Order of two Bloch levels at Γ in a simple cubic lattice with space group P4₃32

A particle in the infinite continuum has H = −∇² + V, with

V = −0.2 C₁ − 0.2 C₂
C₁ = sin(x + y) + sin(x − y) + cyclic
C₂ = sin 2x sin y + sin 2x cos z + cyclic

Lengths are in units of a/2π and energies of (2πħ/a)²/2m, for a cube of side a. Reciprocal vectors G = (h, j, l) have integer entries, and |G|² = h² + j² + l².

At Bloch vector k = (0, 0, 0), sector A is odd under (x, y, z) → (−x + π, −y, z + π) and (−x + 3π/2, z + π/2, y + 3π/2). Sector B is even under (−x + π/2, −z + π/2, −y + π/2), and odd under (−x + π, −y, z + π). Bound their lowest levels, E_A and E_B, and Δ = E_B − E_A. “+ cyclic” adds the two images, under x → y → z → x, of all the terms before it in its sum.

Bounds are rounded outwards (lower ones down, upper ones up), and each term in a sum's upper bound is rounded up. Percentages and bounds on Δ come from the printed numbers.

Term by term V ≥ −(0.2×6 + 0.2×6) = −2.4, and subdividing the cell proves V ≥ v = −1.45.

Sector A has symmetrized waves of kinetic energy 1, 2, 3, …, of which nine are needed.

function | kinetic energy t | mean square
f₁ = sin y − cos z | 1 | 1
f₂ = cos x cos y − sin x sin z | 2 | 1/2
f₃ = cos x sin y sin z − sin x cos y cos z | 3 | 1/4
f₄ = sin x sin 2y − cos x sin 2z | 5 | 1/2
f₅ = cos 2y cos z + sin y cos 2z | 5 | 1/2
f₆ = cos x sin 2y cos z − sin x sin y sin 2z | 6 | 1/4
f₇ = sin 2x cos 2y + sin 2x cos 2z | 8 | 1/2
f₈ = cos x cos 3y + sin x sin 3z | 10 | 1/2
f₉ = cos 3y sin z + cos y sin 3z | 10 | 1/2

C₁f₁ = −f₁ + 2 f₃ + f₄ − f₅
C₂f₁ = (1/2) f₂ − f₆ − (1/2) f₇ − (1/2) f₈ − (1/2) f₉
Vf₁ = 0.2 f₁ − 0.1 f₂ − 0.4 f₃ − 0.2 f₄ + 0.2 f₅ + 0.2 f₆ + 0.1 f₇ + 0.1 f₈ + 0.1 f₉

So f₁ has energy θ = 1 + 0.2 = 1.2, and squared couplings (after normalization) w₂ = 0.1²/2 = 0.005, w₃ = 0.4²/4 = 0.04, w₄ = 0.2²/2 = 0.02, w₅ = 0.2²/2 = 0.02, w₆ = 0.2²/4 = 0.01, w₇ = 0.1²/2 = 0.005, w₈ = 0.1²/2 = 0.005 and w₉ = 0.1²/2 = 0.005. W = V − v is nonnegative with mean 1.65 in f₁, so Cauchy–Schwarz gives W ≥ |Wf₁⟩⟨Wf₁|/⟨f₁, Wf₁⟩ (Aronszajn). This rank-one term lifts the lowest level of −∇² + v from −0.45 to at least E, for any E between that and the next level, 0.55, at which Σ w/(t + v − E) ≤ 1.65²/(E + 0.45) − 1.65. At E = 0.54 the left side is 0.005/0.01 + 0.04/1.01 + 0.04/3.01 + 0.01/4.01 + 0.005/6.01 + 0.01/8.01 ≤ 0.500 + 0.040 + 0.014 + 0.003 + 0.001 + 0.002 = 0.560 and the right is at least 1.1, so E_A ≥ 0.54. V averages 0 in f₃, so f₁ + u f₃ has energy (1.2 − 0.2 u + 0.75 u²)/(1 + 0.25 u²), and u = 0.22 gives E_A ≤ 1.18.

Sector B starts at t = 1, 2, 2, …, of which 13 are needed.

function | t | mean square
g₁ = sin y + cos z | 1 | 1
g₂ = cos x cos y + sin x sin z | 2 | 1/2
g₃ = cos y sin z | 2 | 1/4
g₄ = cos x sin y sin z + sin x cos y cos z | 3 | 1/4
g₅ = sin 2x | 4 | 1/2
g₆ = sin x sin 2y + cos x sin 2z | 5 | 1/2
g₇ = cos 2y cos z − sin y cos 2z | 5 | 1/2
g₈ = sin 2x sin y cos z | 6 | 1/8
g₉ = cos x sin 2y cos z + sin x sin y sin 2z | 6 | 1/4
g₁₀ = sin 2x cos 2y − sin 2x cos 2z | 8 | 1/2
g₁₁ = sin 2y sin 2z | 8 | 1/4
g₁₂ = cos x cos 3y − sin x sin 3z | 10 | 1/2
g₁₃ = cos 3y sin z − cos y sin 3z | 10 | 1/2

C₁g₁ = g₁ + 2 g₄ + g₆ − g₇
C₂g₁ = (1/2) g₂ + g₃ + g₅ + 2 g₈ + g₉ − (1/2) g₁₀ + g₁₁ − (1/2) g₁₂ − (1/2) g₁₃
Vg₁ = −0.2 g₁ − 0.1 g₂ − 0.2 g₃ − 0.4 g₄ − 0.2 g₅ − 0.2 g₆ + 0.2 g₇ − 0.4 g₈ − 0.2 g₉ + 0.1 g₁₀ − 0.2 g₁₁ + 0.1 g₁₂ + 0.1 g₁₃

Here θ = 1 − 0.2 = 0.8, and w₂ = 0.1²/2 = 0.005, w₃ = 0.2²/4 = 0.01, w₄ = 0.4²/4 = 0.04, w₅ = 0.2²/2 = 0.02, w₆ = 0.2²/2 = 0.02, w₇ = 0.2²/2 = 0.02, w₈ = 0.4²/8 = 0.02, w₉ = 0.2²/4 = 0.01, w₁₀ = 0.1²/2 = 0.005, w₁₁ = 0.2²/4 = 0.01, w₁₂ = 0.1²/2 = 0.005 and w₁₃ = 0.1²/2 = 0.005. Now W has mean 1.25, and E = 0.5 lies between −0.45 and 0.55. The sum is 0.015/0.05 + 0.04/1.05 + 0.02/2.05 + 0.04/3.05 + 0.03/4.05 + 0.015/6.05 + 0.01/8.05 ≤ 0.300 + 0.039 + 0.010 + 0.014 + 0.008 + 0.003 + 0.002 = 0.376, against 1.25²/0.95 − 1.25 ≥ 0.394, so E_B ≥ 0.5. V averages 0 in g₄, so g₁ + u g₄ has energy (0.8 − 0.2 u + 0.75 u²)/(1 + 0.25 u²), and u = 0.18 gives E_B ≤ 0.79.

So far −0.68 ≤ Δ ≤ 0.25, which leaves the order open. Now let P project on a sector's n functions of least kinetic energy, listed above or not. Ritz's upper bound ignores the rest. Schur's lower bound keeps the couplings to them, but lowers V to −1.45 among them. Aronszajn's lowers W = V + 1.45 ≥ 0 to WP(PWP)⁻¹PW, and also bounds the second level, which Temple's inequality needs.

sector | n | Ritz (upper) | Schur | Aronszajn | Temple | (upper − best lower)/splitting | time
A | 1 | 1.20 | 0.54 | 0.54 | no bound | 155% | 4 ms
A | 3 | 1.173 | 1.150 | 1.151 | 1.092 | 5.2% | 4 ms
A | 9 | 1.1604 | 1.1576 | 1.1577 | 1.1384 | 0.63% | 4 ms
A | 20 | 1.158122 | 1.158076 | 1.158076 | 1.157482 | 0.011% | 5 ms
A | 44 | 1.1580825 | 1.1580809 | 1.1580809 | 1.1580485 | 0.00037% | 7 ms
B | 1 | 0.80 | 0.48 | 0.50 | no bound | 70% | 4 ms
B | 3 | 0.785 | 0.685 | 0.695 | 0.558 | 21% | 3 ms
B | 8 | 0.745 | 0.728 | 0.728 | 0.664 | 4.0% | 4 ms
B | 20 | 0.73151 | 0.73132 | 0.73132 | 0.72951 | 0.045% | 5 ms
B | 44 | 0.7313475 | 0.7313428 | 0.7313429 | 0.7312597 | 0.0011% | 8 ms

Hence −0.4267396 ≤ Δ ≤ −0.4267334, and B is lower. Among all the levels at this k (uncertified), E_A is shared by bands 5 to 7 and E_B is shared by bands 2 to 4.

First-order perturbation theory gives Δ = −0.4. Second order gives 1.2 − 0.005/1 − 0.04/2 − 0.04/4 − 0.01/5 − 0.005/7 − 0.01/9 ≈ 1.16117 for A, which is provably too high, by about 0.72% of |Δ|. For B it gives 0.8 − 0.015/1 − 0.04/2 − 0.02/3 − 0.04/4 − 0.03/5 − 0.015/7 − 0.01/9 ≈ 0.73908, which is provably too high, by about 1.8% of |Δ|.

Against E_A ≈ 1.158081 (from a more precise calculation), at n = 9 the Ritz value, 1.160333, is 0.002252 too high and the Schur bound, 1.157680, is 0.000401 too low. The omitted part of the state has mean kinetic energy 9.3 and mean potential −0.3 (uncertified), where the bound assumes −1.45. Giving every omitted function the least of their kinetic energies, 8, makes the Schur bound 1.156982, which multiplies its error by 2.7. Using the floor −2.4 instead makes the Schur bound 1.157233, which multiplies its error by 2.1.